Barta bounds for the 3dδ level of FeH²⁶⁺ at R = 0.2

An electron in ℝ³ has H = −½Δ − 26/r_A − 1/r_B in atomic units, with A and B fixed 0.2 apart. With ξ = (r_A+r_B)/0.2 and η = (r_B−r_A)/0.2, 3dδ is ρ²e^(2iφ)f(ξ)g(η), in cylindrical ρ and φ, where f has no node and g has no node. We enclose its energy E without any integral.

Bounds are rounded outwards (lower ones down, upper ones up). Gaps come from the printed bounds.

The atomic ψ = ρ²e^(2iφ)exp(−(26/3)r_A) has Hψ/ψ = −338/9 − 1/r_B, which has no floor. With both cusps, ρ²e^(2iφ)exp(−(26/3)r_A − (1/3)r_B) has Hψ/ψ = −677/18 − (26/9)cos θ, where AB subtends θ at the electron, so −81/2 ≤ E ≤ −625/18.

For E = −50p², 2r_Ar_B(H−E) acts on fg as the sum of
X = −(ξ²−1)∂² − 6ξ∂ + p²(ξ²−1) − 5.4ξ and Y = −(1−η²)∂² + 6η∂ + p²(1−η²) − 5η.
X's lowest eigenvalue α and Y's lowest β grow with p and cancel at 3dδ, so α + β ≥ 0 at some p proves E ≥ −50p². By Barta's inequality they lie within the ranges of Xf/f and Yg/g for positive trial functions.

From below, take p = 0.905, t = (ξ−1)/(ξ+1) in [0,1), and f = (ξ+1)^(−0.01) e^(−0.905ξ). Then Xf/f has the term (1.81×2.99 − 5.4)ξ ≥ 0.0119, and the rest is 0.048 + 0.020t, which runs from 0.048 at t = 0 to 0.068 at 1. Adding the ξ term's 0.0119, α ≥ 0.06.
Put g = exp(∫v dη) with v = 0.83. Then Yg/g = 0.819 − 5η − 0.819η² − (1−η²)(0.689) + 6η(0.83)
= 0.130 − 0.02η − 0.130η²,
whose turning and end values are 0.020 at η = −1, 0.131 at −0.08 and −0.020 at 1. So β ≥ −0.02, α + β ≥ 0.04, and E ≥ −50(0.905)² ≥ −40.96. Here and below, coefficients are shown rounded, but each step and value uses the exact ones.

From above, take p = 0.893, and f = (ξ+1)^(0.02) e^(−0.893ξ). Then Xf/f has the term (1.786×3.02 − 5.4)ξ ≤ −0.00628, and the rest is −0.0957 − 0.0404t, which runs from −0.0957 at t = 0 to −0.1361 at 1. Adding the ξ term's −0.00628, α ≤ −0.102.
Put g = exp(∫v dη) with v = 0.84. Then Yg/g = 0.7974 − 5η − 0.7974η² − (1−η²)(0.7056) + 6η(0.84)
= 0.0918 + 0.04η − 0.0918η²,
whose turning and end values are −0.0400 at η = −1, 0.0962 at 0.22 and 0.0400 at 1. So β ≤ 0.097, α + β ≤ −0.005, and E ≤ −50(0.893)² ≤ −39.87.

At p = 0.905, β's floor −0.02 becomes −5.00 without the coefficient 0.83.

Tuning p and the polynomials in the two exponents, of the listed degrees in t and η, gives these bounds on E. It starts from a fit to the finite-difference results below. The slack is how far the floors lie under α and β at the true p.
degrees | lower | upper | gap/(−E) | slack under α, β | time
0, 0 | −82.6 | −20.9 | 154% | 0.02, 5 | 4 ms
0, 1 | −40.51 | −39.95 | 1.4% | 0.02, 0.09 | 30 ms
1, 2 | −40.106 | −40.078 | 0.070% | 9×10⁻⁵, 0.003 | 60 ms
1, 3 | −40.0933 | −40.0859 | 0.018% | 9×10⁻⁵, 0.0004 | 70 ms
2, 4 | −40.09132 | −40.09119 | 0.00032% | <10⁻⁶, 2×10⁻⁵ | 80 ms

Finite differences, uncertified, give E ≈ −40.0912 and α = −β ≈ −0.08822.